The monomer–dimer gas on a three-dimensional net with coordination 6 and 8

The infinite net has sites A and B in each cell (r₁,r₂,r₃). The bonds are A–A(1,0,0), A–B, A–B(−1,0,0), A–B(0,−1,0), A–B(0,0,−1), A–B(−1,−1,0), A–B(−1,0,−1) and their translates, where a bare letter means cell 0. Dimers cover bonds, no two sharing a site, with activity z = 1/4. Bound the pressure p = lim (ln Z)/N per site.

Bounds are rounded outwards (lower ones down, upper ones up). Gaps and percentages come from the printed numbers.

By Heilmann–Lieb the matching polynomial's roots are real, with squares x ≤ 4(8 − 1) = 28. So p is the mean of g(x) = ½ ln(1 + (1/4)x), whose derivatives alternate in sign. By Godsil, ⟨xᵏ⟩ counts closed walks of length 2k on the tree of self-avoiding paths.

From A, the paths of 1, 2, … steps number 8, 44, 272, 1520, 8936, and the closed walks of 2, 4, … steps 8, 8² + 2×7 + 6×5 = 108, 8³ + 2×8×44 + 2×7² + 6×5² + 272 = 1736, then 30484 and 564840.
From B, the paths of 1, 2, … steps number 6, 42, 228, 1380, 7728, and the closed walks of 2, 4, … steps 6, 6² + 6×7 = 78, 6³ + 2×6×42 + 6×7² + 228 = 1242, then 21750 and 402714.
With three rings of 3 bonds per cell, the mean first departs from that on the tree of all non-reversing paths at k = 3: 1498 − 6×3/2 = 1489.

For k = 0, 1, …, the moments mₖ = ⟨xᵏ⟩ begin 1, 7, 93, 1489, 26117, 483777, 9293883, 183270843. The means of (28 − x)xᵏ begin 21, 103, 1115, 15575, 247499, 4251873.

A Gauss, Radau or Lobatto rule replaces the spectrum by a few weighted nodes with the same moments up to order K, fixing none, one or both ends of x's range as nodes. The others are the roots of a polynomial that is orthogonal under the weight which vanishes at those ends. The rule integrates a Hermite interpolant of g, whose remainder has one sign, so rules with a node at 0 give lower bounds and the others upper bounds.
K = 1: Lobatto gives (3/4) g(0) + (1/4) g(28), so p ≥ 0.259.
   Gauss gives g(7), so p ≤ 0.506.
K = 2: Radau gives (44/93) g(0) + (49/93) g(93/7), so p ≥ 0.385.
   Radau gives (441/485) g(103/21) + (44/485) g(28) ≈ 0.3638 + 0.0943, so p ≤ 0.459.
K = 3: Lobatto gives 0.4102 g(0) + 0.5540 g(1115/103) + 0.03582 g(28) ≈ 0 + 0.363 + 0.037, so p ≥ 0.400.
   Gauss, from the roots of 22x² − 419x + 887, gives 0.6777 g(2.426) + 0.3223 g(16.62) ≈ 0.161 + 0.264, so p ≤ 0.425.
K = 4: Radau, from the roots of 887x² − 22171x + 105880, gives 0.3133 g(0) + 0.47369 g(6.4294) + 0.212994 g(18.5661) ≈ 0 + 0.22698 + 0.18426, so p ≥ 0.4112.
   Radau, from the roots of 337x² − 5585x + 9500, gives 0.6167 g(1.924) + 0.3684 g(14.65) + 0.01488 g(28) ≈ 0.1211 + 0.2836 + 0.0155, so p ≤ 0.4202.
K = 5: Lobatto, from the roots of 45125x² − 1015784x + 4172595, gives 0.2851 g(0) + 0.45263 g(5.4061) + 0.25603 g(17.104) + 0.006209 g(28) ≈ 0 + 0.19351 + 0.21291 + 0.00646, so p ≥ 0.4128.
   Gauss, from the roots of 16587x³ − 510407x² + 3804652x − 3862756, gives 0.49984 g(1.2013) + 0.35012 g(9.8105) + 0.15004 g(19.760) ≈ 0.06563 + 0.21692 + 0.13366, so p ≤ 0.4163.

Gaps are relative to the last row's midpoint, p ≈ 0.415.
K | p ≥ | p ≤ | gap/p
6 | 0.4143 | 0.4157 | 0.34%
7 | 0.41454 | 0.41505 | 0.12%
8 | 0.41475 | 0.41496 | 0.051%
9 | 0.414789 | 0.414869 | 0.019%
These rules and 9 exact moments took 1 s. The Mayer series begins 7/8 − 93/64 + 1489/384 − 26117/2048 ≈ −9.453, with growing terms. Over a range of z, K = 8 gives:
z | p ≥ | p ≤
1/16 | 0.162121 | 0.162123
1/8 | 0.268206 | 0.268219
1/4 | 0.41475 | 0.41496
1/2 | 0.6008 | 0.6025
1 | 0.8205 | 0.8284
5/2 | 1.147 | 1.180

The covered share of the sites is ρ = ⟨zx/(1 + zx)⟩. Its derivatives in x alternate too, and the rules without the top node are Padé approximants. These are the first few.
ρ ≤ 7z/(1 + 7z) ≤ 0.6364
ρ ≥ 49z/(7 + 93z) ≥ 0.4049
ρ ≤ (154z + 887z²)/(22 + 419z + 887z²) ≤ 0.5157
ρ ≥ (6209z + 72706z²)/(887 + 22171z + 105880z²) ≥ 0.4672
ρ ≤ (116109z + 2030258z² + 3862756z³)/(16587 + 510407z + 3804652z² + 3862756z³) ≤ 0.4890
K = 9 gives 0.48180 ≤ ρ ≤ 0.48244. The Bethe approximation, which ignores rings, gives p ≈ 0.41526, and that lies 0.094% of p above the upper bound.